A sum of squares for the transverse-field Ising model on a star with four arms

Each site has a spin ½ with Pauli matrices X, Y, Z, and a string is a product of these. Enclose the lowest eigenvalue E₀ of
  (a) H = Z₁Z₂ + Z₁Z₃ + Z₁Z₄ + Z₁Z₅ − X₁ − X₂ − X₃ − X₄ − X₅
  (b) H = 4Z₁Z₂ + 4Z₁Z₃ + 4Z₁Z₄ + 4Z₁Z₅ − 3X₁ − 3X₂ − 3X₃ − 3X₄ − 3X₅

Bounds are rounded outwards (lower ones down, upper ones up). Unless stated otherwise, percentages come from the rounded numbers as printed.

(a) Giving each term its own lowest eigenvalue, E₀ ≥ −9. The aim is to write the energy as a constant plus squares A†A, whose means cannot be negative. H is unchanged by the site permutations (2 3 4 5) and (2 3). Average the ground state over the group that these generate, and write ≃ between operators that then have equal means. Then H ≃ 4Z₁Z₂ − X₁ − 4X₂. In A†A, two strings with real coefficients leave a cross term only if they commute, and a relative factor i reverses that. Take
  A₁ = 3 − 6X₁ + 3iZ₁Y₂ + 4iY₁Z₅
    A₁†A₁ = 70 − 36X₁ − 36Y₁Y₂ + 48Z₁Z₅ ≃ 70 − 36X₁ − 36Y₁Y₂ + 48Z₁Z₂
  A₂ = 5Z₁ + 8Z₄ − iY₁ − 6iY₄
    A₂†A₂ = 126 + 80Z₁Z₄ − 10X₁ − 96X₄ + 12Y₁Y₄ ≃ 126 + 80Z₁Z₂ − 10X₁ − 96X₂ + 12Y₁Y₂
Let W = A₁†A₁ + 3A₂†A₂, and compare it with the energy term by term:
operator | coefficient in W | in 72H
Z₁Z₂ | 48 + 3·80 = 288 | 288
X₁ | −36 + 3·(−10) = −66 | −72
X₂ | 3·(−96) = −288 | −288
Y₁Y₂ | −36 + 3·12 = 0 | 0
1 | 70 + 3·126 = 448 | 0
So 72H ≃ W − 448 − 6X₁. As ⟨W⟩ ≥ 0 and no string's mean exceeds 1 in size, E₀ ≥ (−448 − 6)/72 = −227/36 ≥ −6.3056.

For an upper bound, start from the state with X₁ = X₂ = X₃ = X₄ = X₅ = 1. With c = cos θ and s = sin θ, U = exp(iθG/2) has U†PU = cP + i·sPG if P anticommutes with G. Apply U in turn for
  G = Z₁Y₄, c₁ = 15/17, s₁ = −8/17
  G = Z₁Y₅, c₂ = 15/17, s₂ = −8/17
  G = Z₁Y₃, c₃ = 15/17, s₃ = −8/17
  G = Z₁Y₂, c₄ = 15/17, s₄ = −8/17
Only products of the fixed strings have nonzero means in the starting state, so ⟨Z₁Z₂⟩ = s₄ = −8/17, ⟨Z₁Z₃⟩ = s₃ = −8/17, ⟨Z₁Z₄⟩ = s₁ = −8/17, ⟨Z₁Z₅⟩ = s₂ = −8/17, ⟨X₁⟩ = c₁c₂c₃c₄ = 50625/83521, ⟨X₂⟩ = c₄ = 15/17, ⟨X₃⟩ = c₃ = 15/17, ⟨X₄⟩ = c₁ = 15/17, ⟨X₅⟩ = c₂ = 15/17. This gives ⟨H⟩ = −8/17 − 8/17 − 8/17 − 8/17 − 50625/83521 − 15/17 − 15/17 − 15/17 − 15/17 ≤ −6.0178.

Hence −6.3056 ≤ E₀ ≤ −6.0178, a gap of 4.8% of the trial energy's depth below the spectrum's mean (at 0). Numerically (uncertified) E₀ ≈ −6.0783, so the lower bound has 79% of the slack. Of the unrounded lower bound's slack in the ground state, in shares rounded to add up, the squares in turn hold 81%, 3%, and the leftover terms 16%.

(b) Term by term, E₀ ≥ −31. Average as before. Then H ≃ 16Z₁Z₂ − 3X₁ − 12X₂. Take
  A₁ = 2 − 4X₁ + 3iY₁Z₂ + 2iZ₁Y₅
    A₁†A₁ = 33 − 16X₁ + 24Z₁Z₂ − 16Y₁Y₅ ≃ 33 − 16X₁ + 24Z₁Z₂ − 16Y₁Y₂
  A₂ = 7Z₁ + 9Z₃ − iY₁ − 6iY₃
    A₂†A₂ = 167 + 126Z₁Z₃ − 14X₁ − 108X₃ + 12Y₁Y₃ ≃ 167 + 126Z₁Z₂ − 14X₁ − 108X₂ + 12Y₁Y₂
Let W = 3A₁†A₁ + 4A₂†A₂:
operator | in W | in 36H
Z₁Z₂ | 3·24 + 4·126 = 576 | 576
X₁ | 3·(−16) + 4·(−14) = −104 | −108
X₂ | 4·(−108) = −432 | −432
Y₁Y₂ | 3·(−16) + 4·12 = 0 | 0
1 | 3·33 + 4·167 = 767 | 0
So 36H ≃ W − 767 − 4X₁. Thus E₀ ≥ (−767 − 4)/36 = −257/12 ≥ −21.4167.

For an upper bound, start from the state with X₁ = X₂ = X₃ = X₄ = X₅ = 1. Apply U in turn for
  G = Y₁Z₅, c₁ = 4/5, s₁ = −3/5
  G = Z₁Y₄, c₂ = 4/5, s₂ = −3/5
  G = Z₁Y₃, c₃ = 4/5, s₃ = −3/5
  G = Z₁Y₂, c₄ = 4/5, s₄ = −3/5
Then ⟨Z₁Z₂⟩ = s₄ = −3/5, ⟨Z₁Z₃⟩ = s₃ = −3/5, ⟨Z₁Z₄⟩ = s₂ = −3/5, ⟨Z₁Z₅⟩ = s₁ = −3/5, ⟨X₁⟩ = c₁c₂c₃c₄ = 256/625, ⟨X₂⟩ = c₄ = 4/5, ⟨X₃⟩ = c₃ = 4/5, ⟨X₄⟩ = c₂ = 4/5, ⟨X₅⟩ = c₁ = 4/5. This gives ⟨H⟩ = 4·(−3/5) + 4·(−3/5) + 4·(−3/5) + 4·(−3/5) − 3·(256/625) − 3·(4/5) − 3·(4/5) − 3·(4/5) − 3·(4/5) = −20.4288.

Hence −21.4167 ≤ E₀ ≤ −20.4288, a gap of 4.8% of the trial energy's depth below the spectrum's mean (at 0). Numerically E₀ ≈ −20.7810, so the lower bound has 64% of the slack. The squares hold 84%, 5%, and the leftover terms 11%.